Ising network of seven spins with a uniform cavity mode

With Pauli matrices X, Y, Z, and no cut-off on the quanta, whose energy is the unit,
H = h + a†a + gV(a + a†), g = 0.2,
h = 0.25(X₁ + X₂ + X₃ + X₄ + X₅ + X₆ + X₇) + 0.25(Z₁Z₂ + Z₂Z₃ + Z₃Z₄ + Z₃Z₆ + Z₄Z₅ + Z₄Z₇ + Z₅Z₆ + Z₆Z₇),
V = Z₁ + Z₂ + Z₃ + Z₄ + Z₅ + Z₆ + Z₇.
Enclose the lowest energy E.

Bounds are rounded outwards (lower ones down, upper ones up). Gaps come from the printed numbers.

h has the lowest level −2.4553. With |A|² = A†A, dropping |a + gV|² leaves h − 0.04V² ≥ −2.554, where
V² = 7 + 2(Z₁Z₂ + Z₁Z₃ + Z₁Z₄ + Z₁Z₅ + Z₁Z₆ + Z₁Z₇ + Z₂Z₃ + Z₂Z₄ + Z₂Z₅ + Z₂Z₆ + Z₂Z₇ + Z₃Z₄ + Z₃Z₅ + Z₃Z₆ + Z₃Z₇ + Z₄Z₅ + Z₄Z₆ + Z₄Z₇ + Z₅Z₆ + Z₅Z₇ + Z₆Z₇).
The bound ignores the commutators
C = [h, V] = −0.5i(Y₁ + Y₂ + Y₃ + Y₄ + Y₅ + Y₆ + Y₇),
D = [V, C] = −X₁ − X₂ − X₃ − X₄ − X₅ − X₆ − X₇,
C†C = 1.75 + 0.5(Y₁Y₂ + Y₁Y₃ + Y₁Y₄ + Y₁Y₅ + Y₁Y₆ + Y₁Y₇ + Y₂Y₃ + Y₂Y₄ + Y₂Y₅ + Y₂Y₆ + Y₂Y₇ + Y₃Y₄ + Y₃Y₅ + Y₃Y₆ + Y₃Y₇ + Y₄Y₅ + Y₄Y₆ + Y₄Y₇ + Y₅Y₆ + Y₅Y₇ + Y₆Y₇).

Eigenstates have ⟨[H, Va]⟩ = ⟨(C − V)a − gV²⟩ = 0. Adding cg times this and its adjoint turns the square into |a + g(1 − c)V − gcC|², and leaves h − g²[(1 + c²)V² − c(1 − c)D + c²C†C]. Its lowest level, a lower bound on E for any c, is at least −2.537 at c = 0.15, −2.535 at 0.2, −2.535 at 0.25, −2.536 at 0.3 and −2.545 at 0.4 (near the best of eleven values tried, 60 ms in all). For c = 0.25 the operator is
h − 0.0425V² + 0.0075D − 0.0025C†C = −0.301875 + 0.2425(X₁ + X₂ + X₃ + X₄ + X₅ + X₆ + X₇) − 0.00125(Y₁Y₂ + Y₁Y₃ + Y₁Y₄ + Y₁Y₅ + Y₁Y₆ + Y₁Y₇ + Y₂Y₃ + Y₂Y₄ + Y₂Y₅ + Y₂Y₆ + Y₂Y₇ + Y₃Y₄ + Y₃Y₅ + Y₃Y₆ + Y₃Y₇ + Y₄Y₅ + Y₄Y₆ + Y₄Y₇ + Y₅Y₆ + Y₅Y₇ + Y₆Y₇) + 0.165(Z₁Z₂ + Z₂Z₃ + Z₃Z₄ + Z₃Z₆ + Z₄Z₅ + Z₄Z₇ + Z₅Z₆ + Z₆Z₇) − 0.085(Z₁Z₃ + Z₁Z₄ + Z₁Z₅ + Z₁Z₆ + Z₁Z₇ + Z₂Z₄ + Z₂Z₅ + Z₂Z₆ + Z₂Z₇ + Z₃Z₅ + Z₃Z₇ + Z₄Z₆ + Z₅Z₇).

The adiabatic bound works with the coordinate q = (a + a†)/2 instead. The zero-point energy of an oscillator of frequency κ gives a†a ≥ (1 − κ²)q² − (1 − κ)/2, and what is left can be minimized at each q. The lowest level of h + 0.4qV is concave in q, so it lies above its chords, and its slope is at most 2.8 in size. At q = 0, ±0.2, …, ±1.6 it is at least −2.456, −2.503, −2.579, −2.673, −2.787, −2.93, −3.11, −3.339, −3.625. With κ = 0.6 the worst piece is −2.427 − 0.38q + 0.64q² − 0.2, at q ≈ 0.297, so E ≥ −2.684. A finer and wider grid gives −2.647 at κ = 0.7, and a coherent state at q = 0.15 gives E ≤ −2.464.

Ritz gives −2.5046 with 1 quantum, −2.51033 with 2 and −2.511194 with 4. From below, E ≥ x if every 128×128 pivot Fₙ = h + n − x − (n + 1)g²VFₙ₊₁⁻¹V is positive, where a completed square shows Fₙ ≥ n/2 for large n. With that and Ritz at 19 quanta, E is in [−2.5112105, −2.5112104] (0.3 s). Relative to the shift from h's level (≈ 0.0559) the gaps are 77% (square), 43% (commutator) and 243% (adiabatic).

uncertified means | h | V² | D | C†C
lowest level at c = 0 | −2.43 | 2.98 | 4.26 | 1.92
at c = 0.25 | −2.44 | 2.93 | 4.17 | 1.91
Ritz state, with ⟨a†a⟩ ≈ 0.046 | −2.42 | 2.66 | 3.92 | 2.14

As g varies, with the lower bounds on the left:
g | square | commutator (c) | adiabatic (κ) | E | coherent state
0.05 | −2.461 | −2.460 (0.25) | −2.481 (0.96) | [−2.459, −2.458] | −2.455
0.1 | −2.477 | −2.473 (0.25) | −2.523 (0.9) | [−2.468, −2.467] | −2.455
0.15 | −2.507 | −2.496 (0.25) | −2.576 (0.85) | [−2.485, −2.484] | −2.456
0.2 | −2.554 | −2.535 (0.25) | −2.647 (0.7) | [−2.512, −2.511] | −2.464
0.3 | −2.946 | −2.934 (0.05) | −3.235 (0.05) | [−2.824, −2.823] | −2.749
0.4 | −6.006 | −6.004 (0.01) | −6.467 (0.05) | [−5.980, −5.979] | −5.971